Hydrogen in a spherical cavity: hypervirial bounds

In atomic units, H = −½∇² − 1/r acts in the 3D continuum region r < 1, with ψ = 0 at r = 1. Use moments of the density to locate E, the lowest level with ℓ = 1, and its force on the wall at r = R = 1, meaning −∂E/∂R at fixed potential. Levels are counted within that sector.

Bounds, including intermediate ones, are rounded outwards (lower ones down, upper ones up), and the e at which the search starts is rounded down. Gaps come from the printed numbers.

With r = x and e = 2E, u = r × (radial function) obeys −u″ + Qu = eu, where Q = 2/x² − 2/x. Let ∫u² dx = 1 and w = u′(1)². For g(0) = 0, the commutator with g∂ + ∂g gives ⟨Dg⟩ = g(1)w, where Dg = ½g‴ + 2(e − Q)g′ − Q′g. So
  g = x: w = 2e + 2⟨1/x⟩
  g = x²: w = 4e⟨x⟩ − 4⟨1/x⟩ + 6
  g = x³: w = 6e⟨x²⟩ − 5 + 10⟨x⟩
  g = x⁴: w = 8e⟨x³⟩ + 14⟨x²⟩
  g = x⁵: w = 10e⟨x⁴⟩ + 14⟨x²⟩ + 18⟨x³⟩
  g = x⁶: w = 12e⟨x⁵⟩ + 40⟨x³⟩ + 22⟨x⁴⟩
  g = x⁷: w = 14e⟨x⁶⟩ + 81⟨x⁴⟩ + 26⟨x⁵⟩
  g = x⁸: w = 16e⟨x⁷⟩ + 140⟨x⁵⟩ + 30⟨x⁶⟩
If Dg > 0 inside and g(1) ≤ 0, the two sides have opposite signs, so no level has that e. Dg is linear in e, so checking two energies excludes all between. The windows below are placed knowing the levels, from local-energy bounds.

Removing the wall at r = 1 lowers every level, to the Coulomb level n = 1 + 1 = 2, so E ≥ −1²/(2·2²) = −0.1250. The search therefore starts at e = −1.

g = x − 3x² + 2x³ has g(1) = 0 and
  x·Dg = e(2x − 12x² + 12x³) + 14 − 28x + 20x².
At e = −1 that is 14 − 30x + 32x² − 12x³, whose coefficients of x^j(1 − x)^(3 − j) are 14, 12, 14, 4.
At e = 7 that is 14 − 14x − 64x² + 84x³, which stays above 0.7 on 0 < x < 1, coming closest near x = 0.60.
This excludes −1 ≤ e ≤ 7.

g = x − 4x³ + 3x⁴ has g(1) = 0 and
  x·Dg = e(2x − 24x³ + 24x⁴) + 2 + 20x − 40x² + 42x³.
At e = 7 that is 2 + 34x − 40x² − 126x³ + 168x⁴, which stays above 1.9 on 0 < x < 1, coming closest near x = 0.
At e = 9 that is 2 + 38x − 40x² − 174x³ + 216x⁴, which stays above 0.56 on 0 < x < 1, coming closest near x = 0.64.
This excludes 7 ≤ e ≤ 9.

g = x − x² + 10x³ − 36x⁴ + 39x⁵ − 13x⁶ has g(1) = 0 and
  x·Dg = e(2x − 4x² + 60x³ − 288x⁴ + 390x⁵ − 156x⁶) + 6 − 56x + 100x² + 42x³ + 182x⁴ − 286x⁵.
At e = 9 that is 6 − 38x + 64x² + 582x³ − 2410x⁴ + 3224x⁵ − 1404x⁶, which stays above 2.6 on 0 < x < 1, coming closest near x = 0.17.
At e = 12 that is 6 − 32x + 52x² + 762x³ − 3274x⁴ + 4394x⁵ − 1872x⁶, which stays above 0.13 on 0 < x < 1, coming closest near x = 0.60.
This excludes 9 ≤ e ≤ 12.

g = −9x⁴ + 41x⁵ − 68x⁶ + 49x⁷ − 13x⁸ has g(1) = 0 and
  x·Dg = e(−72x⁴ + 410x⁵ − 816x⁶ + 686x⁷ − 208x⁸) + 448x³ − 1982x⁴ + 2473x⁵ − 546x⁶ − 390x⁷.
At e = 26 that is 448x³ − 3854x⁴ + 13133x⁵ − 21762x⁶ + 17446x⁷ − 5408x⁸, which stays above 0.59x³ on 0 < x < 1, coming closest near x = 0.74.
At e = 34 that is 448x³ − 4430x⁴ + 16413x⁵ − 28290x⁶ + 22934x⁷ − 7072x⁸, which stays above 0.25x³ on 0 < x < 1, coming closest near x = 0.80.
This excludes 26 ≤ e ≤ 34.

Local-energy bounds show that the lowest level is the only one between e = 12 and 26, with the next Δ ≈ 38.5 higher. For each degree of g, linear programs extend chains of excluded windows inwards from those two values until the steps become small, each aimed part of the way to the known level and checked exactly. On what is left, any g with g(1) = 1 puts w between the extremes of Dg.
degree | new windows | e ≥ | e ≤ | gap/Δ | w ≥ | w ≤ | seconds
4 | 0 | 12 | 26 | 0.36 | 27 | 57 | 0.06
6 | 3 | 13 | 26 | 0.34 | 30 | 57 | 0.1
8 | 11 | 16.17 | 16.92 | 0.019 | 36.1 | 37.7 | 0.3
10 | 15 | 16.426 | 16.463 | 9.6e-4 | 36.641 | 36.716 | 0.5
12 | 17 | 16.4458 | 16.4470 | 3.1e-5 | 36.6808 | 36.6831 | 0.7
The best of these give 8.22290 ≤ E ≤ 8.22350, and the force w/(2R³) = w/2 lies between 18.3404 and 18.3416.

The eigenfunction has e ≈ 16.45, ⟨1/x⟩ ≈ 1.895, ⟨x⟩ ≈ 0.5816 and ⟨x²⟩ ≈ 0.3635 (uncertified), so the first relation reads w ≈ 32.90 + 3.79 ≈ 36.7.